Testing the correlations of five spins 3/2

Let Cᵢⱼ = 4⟨Sᵢ·Sⱼ⟩, with ħ = 1. Does any state have these values?
  (a) C₁₂ = −1.8, C₁₃ = −4.2, C₁₄ = −7.8, C₁₅ = 1.8, C₂₃ = −5.4, C₂₄ = 1.8, C₂₅ = 1.8, C₃₄ = −1.8, C₃₅ = −1.8, C₄₅ = −7.8
  (b) C₁₂ = −3, C₁₃ = 0, C₁₄ = 0, C₁₅ = −10.5, C₂₃ = 0, C₂₄ = 0, C₂₅ = −1.5, C₃₄ = −12, C₃₅ = 0, C₄₅ = −3
  (c) C₁₂ = 0.7, C₁₃ = −3.7, C₁₄ = −4.7, C₁₅ = −8.8, C₂₃ = −13.7, C₂₄ = −3.2, C₂₅ = 0.2, C₃₄ = 1.7, C₃₅ = −5.2, C₄₅ = −3.7

(a) Each lies in a pair's range, [−15, 9]. The total spin S of a group fixes Σ Sᵢ·Sⱼ over its pairs at [S(S+1) − Σ s(s+1)]/2, and two groups with largest spins a ≥ b have a scalar product of at least −b(a + 1). So sums of C have floors, which the tables test on each group of sites.

For three sites, the sum over all pairs is at least 4·(3/4 − 3·(15/4))/2, at S = 1/2. The sum from each site in turn to the rest, such as C₁₂ + C₁₃, is at least 4·(−3/2)·4.
sites | all pairs ≥ −21 | each site with the rest ≥ −24
1 2 3 | −11.4 | −6, −7.2, −9.6
1 2 4 | −7.8 | −9.6, 0, −6
1 2 5 | 1.8 | 0, 0, 3.6
1 3 4 | −13.8 | −12, −6, −9.6
1 3 5 | −4.2 | −2.4, −6, 0
1 4 5 | −13.8 | −6, −15.6, −6
2 3 4 | −5.4 | −3.6, −7.2, 0
2 3 5 | −5.4 | −3.6, −7.2, 0
2 4 5 | −4.2 | 3.6, −6, −6
3 4 5 | −11.4 | −3.6, −9.6, −9.6

For four sites, the sum over all pairs is at least 4·(0 − 4·(15/4))/2, at S = 0. The sum from each site in turn to the rest, such as C₁₂ + C₁₃ + C₁₄, is at least 4·(−3/2)·(11/2). The three ways of splitting them into two pairs give sums such as C₁₃ + C₁₄ + C₂₃ + C₂₄, of at least 4·(−3)·4.
sites | all pairs ≥ −30 | each site with the rest ≥ −33 | two against two ≥ −48
1 2 3 4 | −19.2 | −13.8, −5.4, −11.4, −7.8 | −15.6, −16.8, −6
1 2 3 5 | −9.6 | −4.2, −5.4, −11.4, 1.8 | −6, −7.2, −6
1 2 4 5 | −12 | −7.8, 1.8, −13.8, −4.2 | −2.4, −6, −15.6
1 3 4 5 | −21.6 | −10.2, −7.8, −17.4, −7.8 | −9.6, −12, −21.6
2 3 4 5 | −13.2 | −1.8, −9, −7.8, −7.8 | 0, −13.2, −13.2

For five sites, the sum over all pairs is at least 4·(3/4 − 5·(15/4))/2, at S = 1/2. The sum from each site in turn to the rest, such as C₁₂ + C₁₃ + C₁₄ + C₁₅, is at least 4·(−3/2)·7.
sites | all pairs ≥ −36 | each site with the rest ≥ −42
1 2 3 4 5 | −25.2 | −12, −3.6, −13.2, −15.6, −6

All pass, which alone proves nothing. They belong to the mixture of 40% (1,3)(4,5)↑₂, 40% (1,4)↑₂↓₃↑₅ and 20% ↑₁↓₂↑₃↓₄↑₅, where (i,j) is a singlet and an arrow a fully polarized spin.

(b) Each lies in a pair's range, [−15, 9].

sites | all pairs ≥ −21 | each site with the rest ≥ −24
1 2 3 | −3 | −3, −3, 0
1 2 4 | −3 | −3, −3, 0
1 2 5 | −15 | −13.5, −4.5, −12
1 3 4 | −12 | 0, −12, −12
1 3 5 | −10.5 | −10.5, 0, −10.5
1 4 5 | −13.5 | −10.5, −3, −13.5
2 3 4 | −12 | 0, −12, −12
2 3 5 | −1.5 | −1.5, 0, −1.5
2 4 5 | −4.5 | −1.5, −3, −4.5
3 4 5 | −15 | −12, −15, −3

sites | all pairs ≥ −30 | each site with the rest ≥ −33 | two against two ≥ −48
1 2 3 4 | −15 | −3, −3, −12, −12 | 0, −15, −15
1 2 3 5 | −15 | −13.5, −4.5, 0, −12 | −12, −13.5, −4.5
1 2 4 5 | −18 | −13.5, −4.5, −3, −15 | −12, −16.5, −7.5
1 3 4 5 | −25.5 | −10.5, −12, −15, −13.5 | −22.5, −25.5, −3
2 3 4 5 | −16.5 | −1.5, −12, −15, −4.5 | −13.5, −16.5, −3

sites | all pairs ≥ −36 | each site with the rest ≥ −42
1 2 3 4 5 | −30 | −13.5, −4.5, −12, −15, −15

All pass. They belong to the mixture of 70% (1,5)(3,4)↑₂, 20% (1,2)(4,5)↑₃ and 10% (2,5)(3,4)↑₁.

(c) Each lies in a pair's range, [−15, 9].

sites | all pairs ≥ −21 | each site with the rest ≥ −24
1 2 3 | −16.7 | −3, −13, −17.4
1 2 4 | −7.2 | −4, −2.5, −7.9
1 2 5 | −7.9 | −8.1, 0.9, −8.6
1 3 4 | −6.7 | −8.4, −2, −3
1 3 5 | −17.7 | −12.5, −8.9, −14
1 4 5 | −17.2 | −13.5, −8.4, −12.5
2 3 4 | −15.2 | −16.9, −12, −1.5
2 3 5 | −18.7 | −13.5, −18.9, −5
2 4 5 | −6.7 | −3, −6.9, −3.5
3 4 5 | −7.2 | −3.5, −2, −8.9

sites | all pairs ≥ −30 | each site with the rest ≥ −33 | two against two ≥ −48
1 2 3 4 | −22.9 | −7.7, −16.2, −15.7, −6.2 | −25.3, −16, −4.5
1 2 3 5 | −30.5 | −11.8, −12.8, −22.6, −13.8 | −26, −27, −8
1 2 4 5 | −19.5 | −12.8, −2.3, −11.6, −12.3 | −16.5, −15, −7.5
1 3 4 5 | −24.4 | −17.2, −7.2, −6.7, −17.7 | −17, −14.5, −17.3
2 3 4 5 | −23.9 | −16.7, −17.2, −5.2, −8.7 | −6.5, −15.5, −25.8

So no state has them: C₁₂ + C₁₃ + C₁₅ + C₂₃ + C₂₅ + C₃₅ = 0.7 − 3.7 − 8.8 − 13.7 + 0.2 − 5.2 = −30.5 is 1.7% beyond its floor.